# Second-order perturbation theory made rigorous with dressed annihilators: 4 electrons in 5 orbitals of ammonia oxide with its N–O bond stretched to 1.55 Å

Ammonia oxide (H₃NO, SMILES [NH3+][O-]), with its N–O bond stretched from 1.35 to 1.55 Å. Bond lengths in Å: N–H3, N–H4 1.04. We keep 4 electrons in 5 localized RHF/6-31G orbitals, and freeze the other 14. Filled in the mean field: 1 = σ(N–H4), 2 = σ(N–H3). Empty: 3 = σ*(N–O), 4 = σ*(N–H3), 5 = σ*(N–H4).

H = Σ h_pq E_pq + ½ Σ (pq|rs) (E_pq E_rs − δ_qr E_ps), where E_pq = a†_p↑ a_q↑ + a†_p↓ a_q↓. It is defined by these rounded integrals, in units of 5 millihartree, with h_pq = h_qp and (pq|rs) = (qp|rs) = (rs|pq). Any others are zero.
h11 = −512, h22 = −512, h33 = −226, h44 = −310, h55 = −310, h12 = −40, h13 = 6, h14 = −10, h15 = −55, h23 = 6, h24 = −55, h25 = −10, h34 = 2, h35 = 2, h45 = −6
(11|11) = 150, (11|22) = 98, (11|33) = 77, (11|44) = 91, (11|55) = 133, (22|22) = 150, (22|33) = 77, (22|44) = 133, (22|55) = 91, (33|33) = 144, (33|44) = 72, (33|55) = 72, (44|44) = 131, (44|55) = 84, (55|55) = 131
(12|12) = 5, (13|13) = 3, (14|14) = 4, (15|15) = 34, (23|23) = 3, (24|24) = 34, (25|25) = 4, (34|34) = 2, (35|35) = 2, (45|45) = 3
(11|12) = 5, (11|14) = 1, (11|15) = 10, (11|23) = −3, (11|24) = 25, (11|25) = 5, (11|34) = −4, (11|35) = 1, (22|12) = 5, (22|13) = −3, (22|14) = 5, (22|15) = 25, (22|24) = 10, (22|25) = 1, (22|34) = 1, (22|35) = −4, (33|12) = −1, (33|13) = 5, (33|14) = −2, (33|15) = 17, (33|23) = 5, (33|24) = 17, (33|25) = −2, (33|34) = −1, (33|35) = −1, (33|45) = −4, (44|12) = 3, (44|13) = −2, (44|14) = 4, (44|15) = 23, (44|23) = −1, (44|34) = 1, (44|35) = −3, (44|45) = −1, (55|12) = 3, (55|13) = −1, (55|23) = −2, (55|24) = 23, (55|25) = 4, (55|34) = −3, (55|35) = 1, (55|45) = −1
(12|13) = −1, (12|14) = 4, (12|15) = 2, (12|23) = −1, (12|24) = 2, (12|25) = 4, (12|45) = 3, (13|14) = −1, (13|15) = 1, (13|23) = 1, (13|35) = 2, (13|45) = −1, (14|24) = −1, (14|25) = 3, (14|35) = −1, (14|45) = 3, (15|24) = 12, (15|25) = −1, (15|34) = −1, (15|35) = −2, (15|45) = −1, (23|24) = 1, (23|25) = −1, (23|34) = 2, (23|45) = −1, (24|34) = −2, (24|35) = −1, (24|45) = −1, (25|34) = −1, (25|45) = 3

Proved bounds are rounded outwards, and the gaps between them come from the printed numbers. Means, estimates and other approximate numbers below are rounded one at a time, so a list of them can miss its exact total in the last digit, and one that shows as zero may just be small.

The aim is to bound the lowest energy E of 4 electrons from below. The plan, which follows Hastings, is to square operators that annihilate the ground state to first order in the repulsion. Write E12 for E_pq with p = 1 and q = 2, n1 = E11, T12 = E12 + E21, a1 = a_1↑ and |A|² = A†A.

## Normal order about the mean field

The mean-field determinant Φ = |22000⟩ has the energy −1366, which is worked out below. Let i and j run over its filled orbitals and a and b over its empty ones, and count holes and excited electrons by x1 = 2 − n1, x2 = 2 − n2, x3 = n3, x4 = n4 and x5 = n5. Then
H = −1366 + F + V + V† + W,
where V = ½ Σ (ia|jb) E_ai E_bj excites two electrons:
V = 1.5 E31² − E31E41 + E31E51 + E31E32 + 2 E41² − E41E42 + 3 E41E52 + 17 E51² + 12 E51E42 − E51E52 + 1.5 E32² + E32E42 − E32E52 + 17 E42² + 2 E52²
W is the rest of the repulsion, written with operators X_pq (p ≤ q) that give zero on Φ: the de-excitations E_ia, the T_ij and T_ab, and δn_p, which is n_p less its value in Φ. It is Σ (pq|rs) X_pq† X_rs, with a factor ½ on each term in which neither X is a de-excitation. That leaves a one-electron operator F. It is the Fock operator, measured from Φ,
171 x1 + 171 x2 + 76 x3 + 100 x4 + 100 x5 − 30 T12 + T13 − T14 + T15 + T23 + T24 − T25 − 4 T34 − 4 T35 − 6 T45
less the self-repulsion that W gives to a single hole or excited electron, which is ½ Σ_k (ik|kj) or ½ Σ_c (ac|cb), summed over the orbitals on its own side:
F = 93.5 x1 + 93.5 x2 + 2 x3 + 32 x4 + 32 x5 − 25 T12 + T13 − T14 + T15 + T23 + T24 − T25 − 4 T34 − 4 T35 − 5 T45

## A trial state

H is small enough to diagonalize numerically, so we use the ground state and its energy to choose a short trial state, allowing up to seven configurations and 26 determinants in all. For an upper bound, mix these configurations, where |↑↓002⟩ means a†_1↑ a†_2↓ a†_5↑ a†_5↓ acting on the vacuum, and so on:
φ1 = |22000⟩
φ2 = |20020⟩ + |02002⟩
φ3 = |↑↑0↓↓⟩ − 2|↑↓0↑↓⟩ + |↑↓0↓↑⟩ + |↓↑0↑↓⟩ − 2|↓↑0↓↑⟩ + |↓↓0↑↑⟩
φ4 = |↑↓020⟩ − |↓↑020⟩ + |↑↓002⟩ − |↓↑002⟩
φ5 = |00022⟩
φ6 = |20002⟩ + |02020⟩
φ7 = |2↑0↓0⟩ − |2↓0↑0⟩ + |↑200↓⟩ − |↓200↑⟩
The determinant |22000⟩ has the energy −2·512 − 2·512 + 150 + 150 + 4·98 − 2·5 = −1366. By the Slater–Condon rules, the lower triangle of ⟨φi|H + 1366|φj⟩ is
φ1: 0
φ2: 68, 718
φ3: 72, 108, 4584
φ4: 4, −112, 84, 1476
φ5: 0, 68, 72, −4, 718
φ6: 8, 16, −36, −112, 8, 934
φ7: 4, −36, −12, 20, 0, −4, 908
Take ψ = 200 φ1 − 19 φ2 − 3 φ3 − 2 φ4 + 2 φ5 − 2 φ6 − 2 φ7. Then ⟨ψ|H + 1366|ψ⟩ = −303522 and ⟨ψ|ψ⟩ = 40874, so E ≤ −1366 − 303522/40874 ≤ −1373.42.

For comparison, second-order perturbation theory lowers the energy by Σ (ia|jb)(2 (ia|jb) − (ib|ja))/(ε_a + ε_b − ε_i − ε_j). With the diagonal of the Fock matrix as ε, and one term for each set of orbitals, that is 9/494 + 2/518 + 2/518 + 2/494 + 16/542 + 2/542 + 468/542 + 1156/542 + 2/542 + 9/494 + 2/518 + 2/518 + 1156/542 + 16/542 ≈ 5.25. It is an estimate, and not a bound in either direction.

## Dropping the rest of the repulsion

W gives zero on Φ, so dropping it costs nothing at first order. But it has to be nonnegative, and the factor ½, or the rounding of the integrals, can spoil that. Here T12² has the coefficient 2.5, |E14|² has 4 and each of their cross terms 4, whose square is more than the product. Add a little of some |X|², and pay for that out of F, using |E_ia|² ≤ x_i + x_a, δn_p² ≤ 2 x_p, and T_pq² ≤ 2 x_p + 2 x_q for two filled or two empty orbitals. Where W has some to spare, it can give to F instead, because an integer q has q² ≥ ±q. We tune these amounts numerically for the best bound, together with the weights of the squares in the next section.

Since the δn add up to zero, δn5 can be eliminated, and an exact Cholesky factorization of the coefficients then shows that
W + 3.8 δn4² + 3.8 δn5² + 2.3 T12² + 3.5|E13|² + 5.8|E14|² + 3.5|E23|² + 5.8|E25|² + 1.9 T34² + 1.9 T35² + 1.3 T45² − 6.1 δn1² − 6.1 δn2² ≥ 0.
The terms after W are at most 7.8 x1 + 7.8 x2 + 14.6 x3 + 19.8 x4 + 19.8 x5, which comes out of F.

## Dressing the annihilators

To first order the ground state is (1 − ½ Σ t_iajb E_ai E_bj) Φ, for some amplitudes t. To that order it is annihilated by a_a + θ_a and by a_i† + θ_i, where
θ_a = Σ t_iajb a_i E_bj (summed over i, j, b) and θ_i = −Σ t_iajb a_a† E_bj (summed over a, j, b).
Square each of these with a weight w_p, and add its partner w_p |θ_p†|², and the same for spin down. The squares contain w_p x_p, which comes out of F. Their cross terms add up to exactly V + V† if
t_iajb = (ia|jb)/(w_i + w_a + w_j + w_b).
What remains is the anticommutator w_p (θ†θ + θθ†), in which the partner has cancelled the terms with six fermion operators. To bound it, expand θ = Σ c_m m, where each m is a different product of three operators that create holes or excited electrons. Each m†m + mm† is at most 1. If m and m′ have no factor in common, m† anticommutes with m′. If they share one or two factors, their cross terms are at most ½ |c c′| or |c c′| times the number of holes and excited electrons in the spin orbitals that they don't share.

The constants add up to the second-order formula with w_a in place of ε_a and −w_i in place of ε_i, so the weights should be as large as F allows. Its coefficients of x, after paying for W, are (85.7, 85.7, −12.6, 12.2, 12.2). There are as many holes as excited electrons, so a chemical potential can move any amount from one side to the other. Only the sums w_i + w_a matter, and the tightest limit is about w1 + w3 ≤ 73.1. It can be worth exceeding a limit, but then the leftover one-electron operator goes negative, and that is paid for below. To avoid that, some must also be kept back for the cross terms, and a term b T_pq between two filled or two empty orbitals needs the amounts kept back from them to have a product of about b² or more. We alternate between tuning and adjusting what is kept back for the cross terms, and stop after three adjustments. Tuning the weights numerically, together with the changes to W, gives
w1 = 8.8, w2 = 8.8, w3 = 8.8, w4 = 43, w5 = 43
The second-order formula then gives 9/35.2 + 2/69.4 + 2/69.4 + 2/35.2 + 16/103.6 + 2/103.6 + 468/103.6 + 1156/103.6 + 2/103.6 + 9/35.2 + 2/69.4 + 2/69.4 + 1156/103.6 + 16/103.6 ≈ 27.86.
With Σ for the sum over the two spins, and rounding up,
θ1 = −(3/35.2) a3†E31 + (1/69.4) a3†E41 − (1/69.4) a3†E51 − (1/35.2) a3†E32 + (1/69.4) a4†E31 − (4/103.6) a4†E41 + (1/103.6) a4†E42 − (3/103.6) a4†E52 − (1/69.4) a5†E31 − (34/103.6) a5†E51 − (12/103.6) a5†E42 + (1/103.6) a5†E52
8.8 Σ (θ1†θ1 + θ1θ1†) ≤ 2.47 + 0.47 x1 + 0.6 x2 + 0.55 x3 + 0.8 x4 + 1.06 x5
θ2 = −(1/35.2) a3†E31 − (3/35.2) a3†E32 − (1/69.4) a3†E42 + (1/69.4) a3†E52 + (1/103.6) a4†E41 − (12/103.6) a4†E51 − (1/69.4) a4†E32 − (34/103.6) a4†E42 − (3/103.6) a5†E41 + (1/103.6) a5†E51 + (1/69.4) a5†E32 − (4/103.6) a5†E52
8.8 Σ (θ2†θ2 + θ2θ2†) ≤ 2.47 + 0.6 x1 + 0.47 x2 + 0.55 x3 + 1.06 x4 + 0.8 x5
θ3 = (3/35.2) a1E31 − (1/69.4) a1E41 + (1/69.4) a1E51 + (1/35.2) a1E32 + (1/35.2) a2E31 + (3/35.2) a2E32 + (1/69.4) a2E42 − (1/69.4) a2E52
8.8 Σ (θ3†θ3 + θ3θ3†) ≤ 0.3 + 0.18 x1 + 0.18 x2 + 0.06 x3 + 0.04 x4 + 0.04 x5
θ4 = −(1/69.4) a1E31 + (4/103.6) a1E41 − (1/103.6) a1E42 + (3/103.6) a1E52 − (1/103.6) a2E41 + (12/103.6) a2E51 + (1/69.4) a2E32 + (34/103.6) a2E42
43 Σ (θ4†θ4 + θ4θ4†) ≤ 11.32 + 3.46 x1 + 3.14 x2 + 0.39 x3 + 2.17 x4 + 2.61 x5
θ5 = (1/69.4) a1E31 + (34/103.6) a1E51 + (12/103.6) a1E42 − (1/103.6) a1E52 + (3/103.6) a2E41 − (1/103.6) a2E51 − (1/69.4) a2E32 + (4/103.6) a2E52
43 Σ (θ5†θ5 + θ5θ5†) ≤ 11.32 + 3.14 x1 + 3.46 x2 + 0.39 x3 + 2.61 x4 + 2.17 x5

Subtracting all this leaves the one-electron operator
69.05 x1 + 69.05 x2 − 23.34 x3 − 37.48 x4 − 37.48 x5 − 25 T12 + T13 − T14 + T15 + T23 + T24 − T25 − 4 T34 − 4 T35 − 5 T45
It is zero in Φ. Filling the lowest eigenvectors of its matrix, with their eigenvalues bounded in exact arithmetic, shows that it is never below −0.73. Hence
E ≥ −1366 − 2.47 − 2.47 − 0.3 − 11.32 − 11.32 − 0.73 = −1394.61

The lower bound is at most 21.19 below the upper bound. Evaluating each nonnegative part in ψ shows where that slack lies.

| part | slack |
| --- | --- |
| the squares of the dressed operators | 14.62 |
| their partners | 0.28 |
| the bounds on the anticommutators | 0.66 |
| the dropped W, and the bounds on the terms added to it | 3.80 |
| the leftover one-electron operator | 1.82 |
| rounding of the total and of the rows above | 0.01 |

We also tried keeping parts of |E15|² and |E24|² back from W and dressing them too, but tuning showed that little or nothing is worth keeping, so we stay with the simpler proof. For such a try we roughly estimate each de-excitation's gain, and take up to four, in the order of their orbitals, from those whose estimates are over 8% of the largest.

## Result

So −1394.61 ≤ E ≤ −1373.42 is proved for this Hamiltonian. The window is 21.19 wide (about 106 millihartree), against the 7.42 by which the upper bound lies below the mean-field determinant. Diagonalizing in floating point gives E ≈ −1373.56, which isn't part of the proof.

# The same method for two N–H σ bonds and one empty orbital of ammonia oxide with its N–O bond stretched to 2.25 Å

Ammonia oxide (H₃NO, SMILES [NH3+][O-]), with its N–O bond stretched from 1.35 to 2.25 Å. Bond lengths in Å: N–H3, N–H4 1.04. We keep 4 electrons in 5 localized RHF/6-31G orbitals, and freeze the other 14. Filled in the mean field: 1 = σ(N–H4), 2 = σ(N–H3). Empty: 3 = p(O), 4 = σ*(N–H3), 5 = σ*(N–H4).

H = Σ h_pq E_pq + ½ Σ (pq|rs) (E_pq E_rs − δ_qr E_ps), where E_pq = a†_p↑ a_q↑ + a†_p↓ a_q↓. It is defined by these rounded integrals, in units of 5 millihartree, with h_pq = h_qp and (pq|rs) = (qp|rs) = (rs|pq). Any others are zero.
h11 = −496, h22 = −495, h33 = −166, h44 = −300, h55 = −300, h12 = −43, h13 = −5, h14 = −10, h15 = −53, h23 = −5, h24 = −53, h25 = −10, h45 = −6
(11|11) = 148, (11|22) = 96, (11|33) = 49, (11|44) = 90, (11|55) = 133, (22|22) = 148, (22|33) = 49, (22|44) = 133, (22|55) = 90, (33|33) = 151, (33|44) = 47, (33|55) = 47, (44|44) = 132, (44|55) = 85, (55|55) = 132
(12|12) = 5, (13|13) = 1, (14|14) = 4, (15|15) = 34, (23|23) = 1, (24|24) = 35, (25|25) = 4, (34|34) = 1, (35|35) = 1, (45|45) = 4
(11|12) = 6, (11|13) = 1, (11|14) = 1, (11|15) = 9, (11|23) = 2, (11|24) = 24, (11|25) = 6, (11|34) = 2, (11|35) = −1, (22|12) = 6, (22|13) = 2, (22|14) = 6, (22|15) = 24, (22|23) = 1, (22|24) = 9, (22|25) = 1, (22|34) = −1, (22|35) = 2, (33|12) = −1, (33|13) = −3, (33|14) = −1, (33|15) = 7, (33|23) = −3, (33|24) = 7, (33|25) = −1, (33|34) = 1, (33|35) = 1, (33|45) = −2, (44|12) = 3, (44|13) = 2, (44|14) = 4, (44|15) = 23, (44|23) = 1, (44|24) = 1, (44|35) = 2, (44|45) = −1, (55|12) = 3, (55|13) = 1, (55|15) = 1, (55|23) = 2, (55|24) = 23, (55|25) = 4, (55|34) = 2, (55|45) = −1
(12|13) = 1, (12|14) = 4, (12|15) = 2, (12|23) = 1, (12|24) = 2, (12|25) = 4, (12|45) = 3, (13|14) = 1, (13|35) = 1, (14|24) = −1, (14|25) = 3, (14|45) = 3, (15|24) = 12, (15|25) = −1, (15|34) = 1, (15|35) = 1, (15|45) = −1, (23|25) = 1, (23|34) = 1, (24|34) = 1, (24|35) = 1, (24|45) = −1, (25|45) = 3

The aim is to bound the lowest energy E of 4 electrons from below.

## Normal order about the mean field

The mean-field determinant Φ = |22000⟩ has the energy −1312, which is worked out below. Let i and j run over its filled orbitals and a and b over its empty ones, and count holes and excited electrons by x1 = 2 − n1, x2 = 2 − n2, x3 = n3, x4 = n4 and x5 = n5. Then
H = −1312 + F + V + V† + W,
where V = ½ Σ (ia|jb) E_ai E_bj excites two electrons:
V = 0.5 E31² + E31E41 + 2 E41² − E41E42 + 3 E41E52 + 17 E51² + 12 E51E42 − E51E52 + 0.5 E32² + E32E52 + 17.5 E42² + 2 E52²
W is the rest of the repulsion, written with operators X_pq (p ≤ q) that give zero on Φ: the de-excitations E_ia, the T_ij and T_ab, and δn_p, which is n_p less its value in Φ. That leaves a one-electron operator F. It is the Fock operator, measured from Φ,
161 x1 + 160 x2 + 28 x3 + 107 x4 + 108 x5 − 31 T12 − T13 + T14 − T23 + T25 + T34 + T35 − 6 T45
less the self-repulsion that W gives to a single hole or excited electron, which is ½ Σ_k (ik|kj) or ½ Σ_c (ac|cb), summed over the orbitals on its own side:
F = 84.5 x1 + 83.5 x2 − 48.5 x3 + 38.5 x4 + 39.5 x5 − 25 T12 − T13 + T14 − T23 + T25 + 0.5 T34 + 0.5 T35 − 5 T45

## A trial state

H is small enough to diagonalize numerically, so we use the ground state and its energy to choose a short trial state, allowing up to seven configurations and 26 determinants in all. For an upper bound, mix these configurations, where |↑↓020⟩ means a†_1↑ a†_2↓ a†_4↑ a†_4↓ acting on the vacuum, and so on:
φ1 = |22000⟩
φ2 = |20020⟩
φ3 = |02002⟩
φ4 = |↑↑0↓↓⟩ − 2|↑↓0↑↓⟩ + |↑↓0↓↑⟩ + |↓↑0↑↓⟩ − 2|↓↑0↓↑⟩ + |↓↓0↑↑⟩
φ5 = |00022⟩
φ6 = |↑↓020⟩ − |↓↑020⟩
φ7 = |↑↓002⟩ − |↓↑002⟩
The determinant |22000⟩ has the energy −2·496 − 2·495 + 148 + 148 + 4·96 − 2·5 = −1312. By the Slater–Condon rules, the lower triangle of ⟨φi|H + 1312|φj⟩ is
φ1: 0
φ2: 35, 352
φ3: 34, 0, 354
φ4: 72, 54, 54, 4548
φ5: 0, 34, 35, 72, 708
φ6: 2, −60, 0, 42, −2, 722
φ7: 2, 0, −60, 42, −2, 8, 724
Take ψ = 200 φ1 − 20 φ2 − 19 φ3 − 3 φ4 + 2 φ5 − 2 φ6 − 2 φ7. Then ⟨ψ|H + 1312|ψ⟩ = −311722 and ⟨ψ|ψ⟩ = 40889, so E ≤ −1312 − 311722/40889 ≤ −1319.62.

For comparison, second-order perturbation theory lowers the energy by Σ (ia|jb)(2 (ia|jb) − (ib|ja))/(ε_a + ε_b − ε_i − ε_j). With the diagonal of the Fock matrix as ε, and one term for each set of orbitals, that is 1/378 + 2/457 + 16/536 + 2/535 + 468/536 + 1156/538 + 2/537 + 1/376 + 2/456 + 1225/534 + 16/536 ≈ 5.40.

## Dropping the rest of the repulsion

W gives zero on Φ, so dropping it costs nothing at first order. But it has to be nonnegative, and the factor ½, or the rounding of the integrals, can spoil that. Here T12² has the coefficient 2.5, |E14|² has 4 and each of their cross terms 4, whose square is more than the product. Add a little of some |X|², and pay for that out of F, using |E_ia|² ≤ x_i + x_a, δn_p² ≤ 2 x_p, and T_pq² ≤ 2 x_p + 2 x_q for two filled or two empty orbitals. Where W has some to spare, it can give to F instead, because an integer q has q² ≥ ±q.

Since the δn add up to zero, δn5 can be eliminated, and an exact Cholesky factorization of the coefficients then shows that
W + 2 δn4² + 2.4 δn5² + 1.9 T12² + 2.3|E13|² + 4.7|E14|² + 2.2|E23|² + 4.6|E25|² + T34² + T35² − 4.4 δn1² − 4.3 δn2² − 23 δn3² ≥ 0.
The terms after W are at most 6.4 x1 + 6.3 x2 − 14.5 x3 + 10.7 x4 + 11.4 x5, which comes out of F.

## Dressing the annihilators

The constants add up to the second-order formula with w_a in place of ε_a and −w_i in place of ε_i, so the weights should be as large as F allows. Its coefficients of x, after paying for W, are (78.1, 77.2, −34, 27.8, 28.1). Only the sums w_i + w_a matter, and the tightest limit is about w2 + w3 ≤ 43.2. It can be worth exceeding a limit, but then the leftover one-electron operator goes negative, and that is paid for below. Tuning the weights numerically, together with the changes to W, gives
w1 = 4.1, w2 = 4.1, w3 = 4.1, w4 = 60, w5 = 60
The second-order formula then gives 1/16.4 + 2/72.3 + 16/128.2 + 2/128.2 + 468/128.2 + 1156/128.2 + 2/128.2 + 1/16.4 + 2/72.3 + 1225/128.2 + 16/128.2 ≈ 22.68.
With Σ for the sum over the two spins, and rounding up,
θ1 = −(1/16.4) a3†E31 − (1/72.3) a3†E41 − (1/72.3) a4†E31 − (4/128.2) a4†E41 + (1/128.2) a4†E42 − (3/128.2) a4†E52 − (34/128.2) a5†E51 − (12/128.2) a5†E42 + (1/128.2) a5†E52
4.1 Σ (θ1†θ1 + θ1θ1†) ≤ 0.74 + 0.13 x1 + 0.17 x2 + 0.11 x3 + 0.23 x4 + 0.28 x5
θ2 = −(1/16.4) a3†E32 − (1/72.3) a3†E52 + (1/128.2) a4†E41 − (12/128.2) a4†E51 − (35/128.2) a4†E42 − (3/128.2) a5†E41 + (1/128.2) a5†E51 − (1/72.3) a5†E32 − (4/128.2) a5†E52
4.1 Σ (θ2†θ2 + θ2θ2†) ≤ 0.78 + 0.18 x1 + 0.14 x2 + 0.11 x3 + 0.29 x4 + 0.24 x5
θ3 = (1/16.4) a1E31 + (1/72.3) a1E41 + (1/16.4) a2E32 + (1/72.3) a2E52
4.1 Σ (θ3†θ3 + θ3θ3†) ≤ 0.07 + 0.02 x1 + 0.02 x2 + 0.01 x3 + 0.01 x4 + 0.01 x5
θ4 = (1/72.3) a1E31 + (4/128.2) a1E41 − (1/128.2) a1E42 + (3/128.2) a1E52 − (1/128.2) a2E41 + (12/128.2) a2E51 + (35/128.2) a2E42
60 Σ (θ4†θ4 + θ4θ4†) ≤ 10.81 + 3.16 x1 + 2.86 x2 + 0.12 x3 + 1.83 x4 + 2.37 x5
θ5 = (34/128.2) a1E51 + (12/128.2) a1E42 − (1/128.2) a1E52 + (3/128.2) a2E41 − (1/128.2) a2E51 + (1/72.3) a2E32 + (4/128.2) a2E52
60 Σ (θ5†θ5 + θ5θ5†) ≤ 10.31 + 2.79 x1 + 3.09 x2 + 0.12 x3 + 2.33 x4 + 1.79 x5

Subtracting all this leaves the one-electron operator
67.72 x1 + 66.82 x2 − 38.57 x3 − 36.89 x4 − 36.59 x5 − 25 T12 − T13 + T14 − T23 + T25 + 0.5 T34 + 0.5 T35 − 5 T45
It is zero in Φ. Filling the lowest eigenvectors of its matrix, with their eigenvalues bounded in exact arithmetic, shows that it is never below −0.31. Hence
E ≥ −1312 − 0.74 − 0.78 − 0.07 − 10.81 − 10.31 − 0.31 = −1335.02

The lower bound is at most 15.40 below the upper bound.

| part | slack |
| --- | --- |
| the squares of the dressed operators | 9.71 |
| their partners | 0.24 |
| the bounds on the anticommutators | 0.53 |
| the dropped W, and the bounds on the terms added to it | 3.45 |
| the leftover one-electron operator | 1.47 |

We also tried keeping parts of |E15|² and |E24|² back from W and dressing them too, but that raised the bound by only about 0.1, so we stay with the simpler proof.

## Result

So −1335.02 ≤ E ≤ −1319.62 is proved for this Hamiltonian. The window is 15.40 wide (about 77 millihartree), against the 7.62 by which the upper bound lies below the mean-field determinant. Diagonalizing in floating point gives E ≈ −1319.79, which isn't part of the proof.